Cutting a 10-site piece of the triangular lattice into fragments: lower bounds in the Hubbard model

The sites, with one orbital each, lie on a triangular grid:

 1   2   3   4
   5   6       7
     8       9  10

The 14 nearest-neighbour bonds are 1–2–3–4, 5–6, 9–10, 1–5, 2–5, 2–6, 3–6, 4–7, 5–8, 6–8, 7–9 and 7–10. The Hamiltonian is H = −Σ tᵢⱼhᵢⱼ + U Σ nᵢ↑nᵢ↓, where hᵢⱼ = Σσ (c†ᵢσ cⱼσ + h.c.) hops along a bond. The hopping tᵢⱼ is 0.5 on 2–6, and 1 on the other bonds, with U = 3.

We bound E₀, the lowest energy of this finite lattice model with 10 electrons, using interacting pieces of at most six sites.

Bounds are rounded outwards (lower ones down, upper ones up), unless marked “about”. Gaps and percentages come from the printed numbers.

From above, the best determinant found, which breaks spin symmetry with |n↑ − n↓| up to 0.70, gives −6.612 and a Lanczos vector of spin 0 over 63,504 determinants gives E₀ ≤ −7.905, with a hopping energy of −12.5. For a lower bound, put xᵢ = nᵢ − 1 and qᵢ = xᵢ²/2. Since Σxᵢ = 0, the on-site terms equal 3Σqᵢ, and any multiple μΣxᵢ can be subtracted. If H is cut into pieces, E₀ is at least the sum of their lowest eigenvalues, each taken over all electron numbers N and spins S (Anderson's bound).

Start with the bonds. Each term is shared equally among those of the 14 pieces that contain it. Here μ = 0. Like pieces share a row.

piece | how many | N, S | energy ≥
−h₁₂ + (3/2)q₁ + (3/4)q₂ | 4 | 2, 0 | −1.5151
−h₂₃ + (3/4)q₂ + q₃ | 2 | 2, 0 | −1.6098
−h₂₅ + (3/4)(q₂ + q₅) | 2 | 2, 0 | −1.6599
−(1/2)h₂₆ + (3/4)(q₂ + q₆) | 1 | 2, 0 | −0.6931
−h₃₄ + q₃ + (3/2)q₄ | 4 | 2, 0 | −1.4704
−h₉,₁₀ + (3/2)(q₉ + q₁₀) | 1 | 2, 0 | −1.3861

So E₀ ≥ −4×1.5151 − 2×1.6098 − 2×1.6599 − 0.6931 − 4×1.4704 − 1.3861 = −20.5606. The pieces' ground states disagree: ⟨q₂⟩ is 0.162 in {2, 6} but 0.204 in {2, 5} (the symmetry-averaged trial state has 0.165). Moving a little of a term to the piece where it contributes the higher energy raises the sum.

The next table tunes the shares, then adds a free-electron piece that spans the whole graph (its minimum is −Σ|one-electron levels|), and then lets overlapping pieces trade terms Sᵢ·Sⱼ, xᵢxⱼ and longer hops that cancel in the sum. Each entry has its own tuned μ. A piece that lies inside a larger one is dropped.

pieces | how many | sites in each | equal | tuned | free piece | trades | gap/hopping energy | seconds
bonds | 14 | 2 | −20.561 | −20.523 | −12.148 | −12.148 | 34% | 1.1
stars (a site and its neighbours) | 6 | 3–5 | −9.001 | −8.493 | −8.493 | −8.352 | 3.6% | 1.8
connected triples | 19 | 3 | −12.718 | −9.456 | −9.059 | −9.018 | 8.9% | 1.9
connected sets of four | 22 | 4 | −11.956 | −8.622 | −8.622 | −8.409 | 4.0% | 3.9
bonds with all their neighbours | 5 | 5–6 | −8.790 | −8.062 | −8.062 | −7.972 | 0.54% | 9.8

For the bonds with all their neighbours, the three steps remove 82%, 0% and 10% of the equal shares' gap. Without the free piece, the tuned bonds do worse than simply dropping U, which gives about −14.09.

Here is a whole certificate on the bonds with all their neighbours, with the shares from the column “tuned” rounded. Here μ = 0.54. One piece is left with no terms. Copies are images under the symmetries of H. A piece's slack is its mean in the symmetry-averaged trial state less its bound.

piece | copies | N, S | energy ≥ | slack
−0.64h₁₂ − 0.49h₁₅ − 0.59h₂₃ − 0.44h₂₅ − 0.2(h₂₆ + h₅₆) − 0.26h₃₄ − 0.38h₃₆ + 1.7q₁ + 1.94q₂ + 1.57q₃ + 0.07q₄ + 0.63q₅ + 0.4q₆ − 0.28x₁ − 0.37x₂ − 0.26x₃ − 0.04x₄ − 0.17x₅ + 0.03x₆ | 2 | 7, 1/2 | −1.894 | 0.062
−0.36(h₁₂ + h₂₅ + h₅₆ + h₆₈) − 0.51(h₁₅ + h₅₈) − 0.03(h₂₃ + h₃₆) − 0.1h₂₆ + 1.3(q₁ + q₈) + 0.66(q₂ + q₆) − 0.07q₃ + 1.74q₅ − 0.26(x₁ + x₈) − 0.2(x₂ + x₅ + x₆) | 1 | 6, 0 | −1.492 | 0.017
−0.48h₃₄ − (h₄₇ + h₇₉ + h₇,₁₀ + h₉,₁₀) − 0.07q₃ + 2.86q₄ + 3(q₇ + q₉ + q₁₀) − 0.02x₃ − 0.46x₄ − 0.54(x₇ + x₉ + x₁₀) | 1 | 4, 0 | −2.793 | 0.026

So E₀ ≥ −2×1.894 − 1.492 − 2.793 = −8.073. The slacks of all copies add up to 0.167, which is this certificate's gap up to rounding, and 74% of that lies in the piece on {1, 2, 3, 4, 5, 6} and its image. The best entry in the table of all the cuts gives −7.972 ≤ E₀ ≤ −7.905.